Electrons at fillings 2/9, 3/8 and 4/5 of the n = 2 Landau level, with softened Coulomb repulsion

Spin-polarized electrons on the infinite plane are confined to the n = 2 Landau level, with ν particles per flux quantum. Lengths are in magnetic lengths ℓ, and energies in e²/ℓ. The Coulomb law is softened over a length 3. The pair potential is v(r) = 1/√(r² + 9), with transform v̂(k) = 2π exp(−3k)/k. The level's form factor is F = 1 − x + (1/8)x², with x = k². We bound ε, the least interaction energy per particle less the uniform mean field, in this projected model.

Bounds are rounded outwards: lower ones and their terms down, and upper ones (the trial states' energies) up. Gaps and percentages come from the printed numbers.

The guiding centres Rⱼ have a structure factor s = ⟨|Σⱼ exp(ik·Rⱼ)|²⟩/N ≥ 0, averaged over angles and without the mean density's peak. Write x = k² and [f] = ∫s f exp(−x/2) dx. A particle has on average aₘ = 2ν − 2(−1)ᵐ + [Lₘ] ≥ 0 partners of relative angular momentum m, with Laguerre's Lₘ(x). The statistics make aₘ = 0 for even m. Pairs of holes can't be negative in number either, so aₘ ≥ 8 − 4/ν for odd m. With U = (1 − x + (1/8)x²)² v̂/(4π), ε = ε₀ + [U]/2, where ε₀ = −½∫U exp(−x/2) dx = −0.121876, rounded down. Since s ≥ 0, any W ≤ U has [W] ≤ [U]. A certificate is a W whose moment the constraints bound from below. Interval arithmetic proves each inequality for all x > 0.

Those are the pair constraints. For three-fermion operators O, ⟨O†O + OO†⟩ ≥ 0 gives matrix conditions on the same unknowns. T2 is for a pair with odd m and a hole with angular momentum j about it, up to some m + j. Its diagonal is aₘ/4 + [ψ] ≥ 1, where ψ = 2(i!/(i + l)!) xˡ Lᵢ⁽ˡ⁾(x)² exp(−x/2), i = min(m, j) and l = |m − j|. T1 is for three particles, up to some total angular momentum, and starts with 3a₁ + a₃ ≥ 16 − 16/(3ν).

ν = 2/9. No short certificate was found that gains much.

ν = 3/8. No short certificate was found that gains much.

ν = 4/5.
W = 0.000254L₀ + 0.000056L₂ + 0.000144L₃ + 0.00015L₄ + 0.000114L₅ + 0.000058L₆ + 0.000021L₇ = 0.000797 − 0.002209x + 0.003839x²/2 − 0.003779x³/6 + 0.002325x⁴/24 − 0.000903x⁵/120 + 0.000205x⁶/720 − 0.000021x⁷/5040 ≤ U

x | 0.5 | 1.2 | 2 | 4.5 | 7 | 10.3 | 15
U | 0.02392 | 0.00001 | 0.00127 | 0.00038 | 1×10⁻⁶ | 0.00016 | 0.00023
W | 0.00010 | 5×10⁻⁶ | 0.00035 | 0.00038 | −0.00045 | 0.00016 | −0.00489

So [W] = 0.0000398 + 0.000144(a₃ − 3) + 0.000114(a₅ − 3) + 0.000021(a₇ − 3), and ε ≥ −0.121876 + 0.000019 = −0.121857.

Upper bounds come from Hartree–Fock states. Uniform occupation gives νε₀, and each density wave adds its direct energy less its exchange.

State | ν = 2/9 | ν = 3/8 | ν = 4/5
uniform occupation | −0.0270 | −0.04570 | −0.09750
stripes | −0.1109 (period 7) | −0.11514 (period 6.6) | −0.11888 (period 7.1)
triangular Wigner crystal | −0.1175 | −0.11757 | −0.12081 (of holes)
triangular crystal of 2-particle bubbles | −0.1169 | −0.11799 | −0.12039 (of holes)
triangular crystal of 3-particle bubbles | −0.1101 | −0.11789 | −0.11806 (of holes)
triangular crystal of 4-particle bubbles | – | −0.11591 | –

Optimized lower bounds follow, first from the pair constraints up to a given m, and last with one group of them left out.

Constraints | ν = 2/9 | ν = 3/8 | ν = 4/5 | Time
s ≥ 0 alone | −0.1219 | −0.12188 | −0.12188 | –
m ≤ 1 | −0.1219 | −0.12188 | −0.12188 | 0.1 s
m ≤ 3 | −0.1219 | −0.12188 | −0.12188 | 0.2 s
m ≤ 5 | −0.1219 | −0.12188 | −0.12187 | 0.2 s
m ≤ 7 | −0.1219 | −0.12188 | −0.12186 | 0.2 s
m ≤ 11 | −0.1218 | −0.12188 | −0.12186 | 0.2 s
m ≤ 15 | −0.1218 | −0.12188 | −0.12185 | 0.2 s
m ≤ 19 | −0.1218 | −0.12188 | −0.12185 | 0.3 s
pairs and T1 to 15 | −0.1218 | −0.12187 | −0.12185 | 0.5 s
pairs and T2 to 4 | −0.1218 | −0.12186 | −0.12185 | 0.4 s
pairs and T2 to 10 | −0.1218 | −0.12181 | −0.12185 | 1.1 s
pairs and T1 to 15 and T2 to 16 | −0.1218 | −0.12179 | −0.12184 | 2.6 s
m ≤ 19 without the statistics' zeros | −0.1218 | −0.12188 | −0.12185 | –
m ≤ 19 without aₘ ≥ 0 | −0.1219 | −0.12188 | −0.12185 | –
m ≤ 19 without hole pairs | – | – | −0.12188 | –

With gaps relative to the best trial state's gain over uniform occupation:
At ν = 2/9, −0.1218 ≤ ε ≤ −0.1175 (4.8%); T1 and T2 add nothing visible to the pair constraints.
At ν = 3/8, −0.12179 ≤ ε ≤ −0.11799 (5.3%); T1 and T2 close 2.3% of the gap that pairs leave.
At ν = 4/5, −0.12184 ≤ ε ≤ −0.12081 (4.4%); T1 and T2 close 0.96% of the gap that pairs leave.

The first amplitudes at the relaxations' optima are uncertified. They're left out for ν = 2/9 and ν = 3/8.

m | 1 | 3 | 5 | 7
pseudopotential Vₘ | 0.221 | 0.196 | 0.177 | 0.161
ν = 4/5: aₘ with pair constraints | 3.08 | 3.00 | 3.00 | 3.00
with T1 and T2 | 3.07 | 3.00 | 3.00 | 3.11
in the best trial state | 3.00 | 3.04 | 3.18 | 3.35